Model of an ion on its third red and first blue sidebands with a Kerr term: lowest level of a sector

A doublet (σz = ±1, σ₊ = σ₋† = |↑⟩⟨↓|) couples to an untruncated oscillator a. In units of a's quantum,
H = a†a + 0.5σz + 0.1a†²a² + 0.1(a³σ₊ + a†³σ₋) + 0.4(a†σ₊ + aσ₋).
Enclose the lowest energy E among the states that H connects to |0,↓⟩ (no quanta).

Bounds are rounded outwards (lower ones down, upper ones up). Gaps, misses and percentage errors come from the printed numbers.

a³σ₊ annihilates |0,↓⟩, and a†σ₊ and a†³σ₋ alternately generate |0,↓⟩, |1,↑⟩, |4,↓⟩, |5,↑⟩, |8,↓⟩, …. In this chain d(n) = ⟨n|H|n⟩ and β(n) = ⟨n−1|H|n⟩², counting sites from 0.
|4j,↓⟩: d(2j) = 4j − 0.5 + 0.1(4j)(4j−1) = 1.6j² + 3.6j − 0.5, β(2j) = 0.01(4j)(4j−1)(4j−2).
|4j+1,↑⟩: d(2j+1) = (4j+1) + 0.5 + 0.1(4j+1)(4j) = 1.6j² + 4.4j + 1.5, β(2j+1) = 0.16(4j+1).
Thus d = −0.5, 1.5, 4.7, 7.5, 13.1, 16.7, 24.7, 29.1, … and β = 0, 0.16, 0.24, 0.8, 3.36, 1.44, 13.2, 2.08, ….

For any weight q > 0, a link can lower the energy by at most qψ(n)² + (β/q)ψ(n−1)², by a completed square. So H ≥ diag R, with R(n) = d(n) − q(n) − β(n+1)/q(n+1) and q(0) = 0. The weights q(2j) = 0.1(4j)(4j−1) and q(2j+1) = 1.25(4j+1) give
R(2j) = 1.6j² + 3.6j − 0.5 − 0.1(4j)(4j−1) − 0.128 = 4j − 0.628,
R(2j+1) = 1.6j² + 4.4j + 1.5 − 1.25(4j+1) − 0.1(4j+2) = 1.6j² − j + 0.05.
So R = −0.628, 0.05, 3.372, 0.65, 7.372, … and E ≥ R(0) = −0.628.

Now keep sites 0 to 3 exact. Beyond site 3, R(n) ≥ R(5) = 4.45 ≥ x = −0.5789, so there the pivots of H − x, eliminated inwards by p(n) = d(n) − x − β(n+1)/p(n+1), are at least q(n). From q(4) = 5.6, rounding down:
p(3): 8.0789 − 3.36/5.6 → 7.4789
p(2): 5.2789 − 0.8/7.4789 → 5.1719
p(1): 2.0789 − 0.24/5.1719 → 2.0324
p(0): 0.0789 − 0.16/2.0324 → 0.0001
All are positive, so E ≥ −0.5789. The state ψ = (50, −10, 1) has Σψ² = 2601 and Σdψ² = −1250 + 150 + 4.7 = −1095.3, and the links subtract 2(500√0.16 + 10√0.24) ≥ 409.79, so ⟨H⟩ ≤ (−1095.3 − 409.79)/2601 ≤ −0.5786.

The coupling lowers the level by S = d(0) − E ≈ 0.0787. Each row is a separate certificate, whose pivots keep more digits than the worked ones.
last site kept | lower (pivots) | upper (chain cut there) | gap/S | time
1 | −0.5849 | −0.5770 | 0.10 | 6 ms
2 | −0.578735 | −0.578692 | 5.5e-4 | 4 ms
3 | −0.5787277 | −0.5787250 | 3.4e-5 | 6 ms
4 | −0.578726083 | −0.578726072 | 1.4e-7 | 3 ms

The bound −0.628 misses by 63% of S, of which 54% is ⟨R⟩ − R(0) and 46% the dropped squares. Uncertified, ⟨a†a⟩ ≈ 0.0386 and ⟨σz⟩ ≈ −0.925.

Second-order perturbation theory about site 0 gives −0.5 − 0.16/2 ≈ −0.580000, which is too low by 1.6% of S. Fourth order adds (0.16/2²)(0.16/2 − 0.24/5.2) ≈ 0.001354, and the sum, −0.578646, is too high by 0.10% of S.

With the couplings scaled by λ, new round weights, and the miss and S taken from each row's upper bound:
λ | bound from the least R | E | its miss/S
0.25 | −0.50800 | [−0.50500, −0.50499] | 60%
0.5 | −0.5320 | [−0.5200, −0.5199] | 61%
1.5 | −0.788 | [−0.675, −0.674] | 66%
2 | −1.140 | [−0.803, −0.802] | 112%
3 | −2.300 | [−1.156, −1.155] | 175%